Spin-polarized electrons in the n = 1 Landau level at ν = 2/3 with Thomas–Fermi repulsion: bounds in the thermodynamic limit

Spin-polarized electrons are restricted to the n = 1 Landau level of the infinite plane, at filling ν = 2/3. In units of the magnetic length ℓ and e²/ℓ, the potential's Fourier transform is 2πf(q)/q with f = q/(2 + q), the level's form factor is F(q) exp(−q²/4) with F = 1 − (1/2) q², and a uniform background cancels the q = 0 term. Bound e, the least energy per particle of a translation-invariant state.

Bounds are rounded outwards (lower ones down, upper ones up). Gaps come from the printed numbers.

A full level has the exchange energy −X, with X = ½∫ f F² exp(−q²/2) dq ≈ 0.129786 (rounded up), and uniform Hartree–Fock has e₀ = −νX ≈ −0.08652. Fourier components b_G of the local filling add Σ b_G² U(G)/(2ν), where U is the direct minus the exchange potential. These periodic states (the crystals are triangular), averaged over translations, bound e from above. Each shows its first shells with |b_G| > 0.002, with U at the unrounded G, and r collects the other shells and the rounding.
Stripes of wave number 1.3, G ≈ 1.30, 2.60, 5.20: e₀ + (3/4)·[2·0.276²·(−0.040) + 2·0.138²·(−0.024) + 2·0.069²·(−0.003) + r] ≤ −0.09183, with r ≈ −5×10⁻⁵.
Hole crystal, G ≈ 1.56, 2.69, 3.11: e₀ + (3/4)·[6·0.182²·(−0.035) + 6·0.055²·(−0.025) + 6·0.029²·(−0.023) + r] ≤ −0.09212, with r ≈ 5.5×10⁻⁵.
Two-hole bubbles, G ≈ 1.10, 1.90, 2.20: e₀ + (3/4)·[6·0.172²·(−0.036) + 6·0.013²·(−0.025) + 6·0.021²·(−0.022) + r] ≤ −0.09199, with r ≈ −0.00082.
Three-hole bubbles, G ≈ 0.90, 1.56, 1.80: e₀ + (3/4)·[6·0.170²·(−0.016) + 6·0.006²·(−0.035) + 6·0.027²·(−0.027) + r] ≤ −0.089, with r ≈ −0.0008.

The pair projector on relative angular momentum m has the Fourier transform 4π L_m(q²) exp(−q²/2), with Laguerre's L_m. A positive-definite interaction costs at least its Hartree energy less its self-energy, which for that projector is ν − (−1)^m per particle. Pairs with even m don't occur, so their energies can be changed freely, and the others can be lowered. So add any pair energies w_m with w_m ≤ 0 for odd m and P(q) = f F² + 2q Σ w_m L_m(q²) ≥ 0 for q ≥ 0. As hole pairs can't be negative, the number of pairs per particle at each odd m is also at least 2(2ν − 1)/ν = 1. Then e ≥ −X − (1/3) Σ_even w_m + (2/3) Σ_odd w_m.
With w₀, …, w₄ = −0.05532, 0, −0.05466, −0.00442, 0, Σ w_m L_m(x) = −0.1144 + 0.12258 x − 0.06792 x²/2! + 0.00442 x³/3!, at x = q². An exact root count shows P ≥ 0, with local minima of 3.4×10⁻⁶ at q ≈ 1.55 and 0.00032 at q ≈ 3.02. So e ≥ −0.129786 + (−1/3)·(−0.10998) + (2/3)·(−0.00442) ≥ −0.09608.

The table gives the best such bound, with w_m to six places, as more m are used. It also describes the dual optimum (uncertified): the rings where P = 0, which carry all its structure factor, and its pairs per particle in each channel, which would be 4/3 without correlations.
m ≤ | e ≥ | gap | first rings, q | pairs, m = 1, 3, … | time
0 | −0.12979 | 673% | – | – | 50 ms
2 | −0.12979 | 673% | – | – | 0.1 s
4 | −0.09608 | 71% | 1.55, 3.02 | 1.03, 1.00 | 0.1 s
6 | −0.09605 | 70% | 1.59, 3.08 | 1.00, 1.00, 2.60 | 0.1 s
8 | −0.09605 | 70% | 1.59, 3.08 | 1.00, 1.00, 2.60, 1.23 | 0.3 s
12 | −0.09595 | 68% | 1.55, 2.71, 3.24 | 1.02, 1.00, 2.37, 1.17 | 0.4 s
20 | −0.09590 | 68% | 1.53, 2.32, 2.91 | 1.03, 1.00, 2.27, 1.31 | 0.5 s
32 | −0.09589 | 67% | 1.52, 2.17, 2.62 | 1.03, 1.00, 2.24, 1.35 | 0.8 s
So −0.09589 ≤ e ≤ −0.09212, with the lower bound from the row m ≤ 32, whose own certificate isn't printed. Gaps are shares of e₀ − (−0.09212) = 0.0056, and include the trial state's error.

Other fillings, with m ≤ 20:
ν | e ≥ | e ≤ | best state tried
1/6 | −0.03591 | −0.03483 | electron crystal
1/4 | −0.05045 | −0.04618 | electron crystal
1/3 | −0.06200 | −0.05446 | electron crystal
2/5 | −0.06971 | −0.06256 | two-electron bubbles
1/2 | −0.08088 | −0.07351 | two-electron bubbles